Building the Kantorovich potential of five electrons on 9 sites of a simple cubic lattice

A finite lattice model has five electrons, at most one per site. The sites are A (0,1,0), B (1,1,0), C (0,0,1), D (1,0,1), E (0,1,1), F (1,1,1), G (1,1,2), H (1,2,2), J (1,1,3). The softened Coulomb pair energy 120/(r + 2) is rounded to w = 40, 35, 32, 30, 28, 27, 24, 23 at squared distances r² = 1, 2, 3, 4, 5, 6, 9, 10. The mean occupations are ρ = A 0.3, B 0.4, C 0.6, D 0.7, E 0.9, F 0.9, G 0.8, H 0.3, J 0.1. A plan is a mixture of configurations (lists of occupied sites) with these means, and V is the least mean repulsion of any plan. No quantum state with these occupations has less.

The pair energies are
   B  C  D  E  F  G  H  J
A 40 35 32 40 35 28 27 23
B    32 35 35 40 30 28 24
C       40 40 35 32 27 27
D          35 40 35 28 28
E             40 35 32 28
F                40 35 30
G                   40 40
H                      35

Given any potential u on the sites, call a configuration's repulsion minus its sum of u its net energy. If c is the lowest of the 126 net energies, averaging gives V ≥ c + Σ u_i ρ_i. Start from the Fermi–Amaldi potential, 4/5 of Σ_{j≠i} w_ij ρ_j, rounded: u = A 128, B 126, C 124, D 123, E 121, F 126, G 118, H 121, J 118. The lowest is ABCHJ, with c = 298 − 128 − 126 − 124 − 121 − 118 = −319, so V ≥ −319 + 614.1 = 295.1.

If every lowest configuration has at most k electrons in a set S, but ρ(S) > k, raising u on S by δ gains δ(ρ(S) − k), until a fuller configuration ties. Each step scans many sets for an S with a large gain. It lists the configurations that are lowest, then one that ties with them soonest and its present net energy.
1. S = EFG has ρ = 2.6 but gets none from ABCHJ. ACFHJ has 1 there, at 309 − 128 − 124 − 126 − 121 − 118 = −308, so δ = 11. Now u = (128, 126, 124, 123, 132, 137, 129, 121, 118), c = −319, V ≥ 323.7.
2. S = CDEFGH has ρ = 4.2 but gets at most 3 from ABCHJ, ACFHJ. ACFGH has 4 there, at 334 − 128 − 124 − 137 − 129 − 121 = −305, so δ = 14. Now u = (128, 126, 138, 137, 146, 151, 143, 135, 118), c = −361, V ≥ 340.5.
3. S = ABCDEFG has ρ = 4.6 but gets at most 4 from ACFGH, ACFHJ. ACEFG has 5 there, at 360 − 128 − 138 − 146 − 151 − 143 = −346, so δ = 15. Now u = (143, 141, 153, 152, 161, 166, 158, 135, 118), c = −421, V ≥ 349.5.
4. S = BDFHJ has ρ = 2.4 but gets at most 2 from ACEFG, ACFGH. ACDFH has 3 there, at 334 − 143 − 153 − 152 − 166 − 135 = −415, so δ = 6. Now u = (143, 147, 153, 158, 161, 172, 158, 141, 124), c = −433, V ≥ 351.9.
5. S = BDFGJ has ρ = 2.9 but gets 2 from ACDFH, ACFGH, CDEFH. ACDFG has 3 there, at 352 − 143 − 153 − 158 − 172 − 158 = −432, so δ = 1. Now u = (143, 148, 153, 159, 161, 173, 159, 141, 125), c = −435, V ≥ 352.8.
6. S = J has ρ = 0.1 but gets none from ACDFG, ACDFH, ACFGH, ADEFG, ADFGH, BCEFG, BCFGH, BDEFG, BDEGH, CDEFH. BDEFJ has 1 there, at 335 − 148 − 159 − 161 − 173 − 125 = −431, so δ = 4. Now u = (143, 148, 153, 159, 161, 173, 159, 141, 129), c = −435, V ≥ 353.2.
7. S = CDEGJ has ρ = 3.1 but gets at most 3 from ACDFG, ACDFH, ACFGH, ADEFG, ADFGH, BCEFG, BCFGH, BDEFG, BDEFJ, BDEGH, CDEFH. CDEFG has 4 there, at 372 − 153 − 159 − 161 − 173 − 159 = −433, so δ = 2. Now u = (143, 148, 155, 161, 163, 173, 161, 141, 131), c = −441, V ≥ 353.4.
8. S = FGHJ has ρ = 2.1 but gets 2 from ACDFG, ADEFG, BCEFG, BDEFG, BDEFJ, BDEGH, CDEFG, CDEFH. ACFGH has 3 there, at 334 − 143 − 155 − 173 − 161 − 141 = −439, so δ = 2. Now u = (143, 148, 155, 161, 163, 175, 163, 143, 133), c = −445, V ≥ 353.6.

The lowest configurations can now be mixed into ρ, and such a plan attains the bound:
probability | configuration | repulsion | sum of u
0.2 | ADEFG | 32 + 40 + 35 + 28 + 35 + 40 + 35 + 40 + 35 + 40 = 360 | 805
0.2 | BCEFG | 32 + 35 + 40 + 30 + 40 + 35 + 32 + 40 + 35 + 40 = 359 | 804
0.2 | CDEFG | 40 + 40 + 35 + 32 + 35 + 40 + 35 + 40 + 35 + 40 = 372 | 817
0.1 | ACFGH | 35 + 35 + 28 + 27 + 35 + 32 + 27 + 40 + 35 + 40 = 334 | 779
0.1 | BDEFJ | 35 + 35 + 40 + 24 + 35 + 40 + 28 + 40 + 28 + 30 = 335 | 780
0.1 | BDEGH | 35 + 35 + 30 + 28 + 35 + 35 + 28 + 35 + 32 + 40 = 333 | 778
0.1 | CDEFH | 40 + 40 + 35 + 27 + 35 + 40 + 28 + 40 + 32 + 35 = 352 | 797
Hence V = 0.2·360 + 0.2·359 + 0.2·372 + 0.1·334 + 0.1·335 + 0.1·333 + 0.1·352 = 353.6, which is 30.1 below the mean field, Σ_{i<j} w_ij ρ_i ρ_j = 383.7. Relative to that 30.1, the gap was 194% initially, 44% after step 2, 5.6% after step 4, 1.3% after step 6 and 0.66% after step 7.

Since c doesn't depend on ρ, the same u is a tangent bound for every other density:
charge moved | tangent bound | exact | an optimal plan
0.1 from J to F | 353.6 + 0.1·42 = 357.8 | 357.8 | 0.3 BCEFG + 0.2 ADEFG + 0.2 CDEFH + 0.1 ACDFG + 0.1 BDEFG + 0.1 DEFGH
0.2 from A to J | 353.6 − 0.2·10 = 351.6 | 351.8 | 0.2 BCEFG + 0.2 CDEFG + 0.2 DEFGJ + 0.1 ACFGH + 0.1 BDEFJ + 0.1 BDEGH + 0.1 CDEFH
0.3 from F to J | 353.6 − 0.3·42 = 341 | 342.3 | 0.2 ADEGH + 0.2 BCEFG + 0.2 CDEFJ + 0.1 ACFGJ + 0.1 BDEGH + 0.1 BDEGJ + 0.1 CDEFG
0.6 from F to A | 353.6 − 0.6·32 = 334.4 | 342.8 | 0.2 ABDEG + 0.2 ACEFG + 0.1 ABCEG + 0.1 ACDEG + 0.1 ACDGH + 0.1 ADEFJ + 0.1 ADEGH + 0.1 BCDEH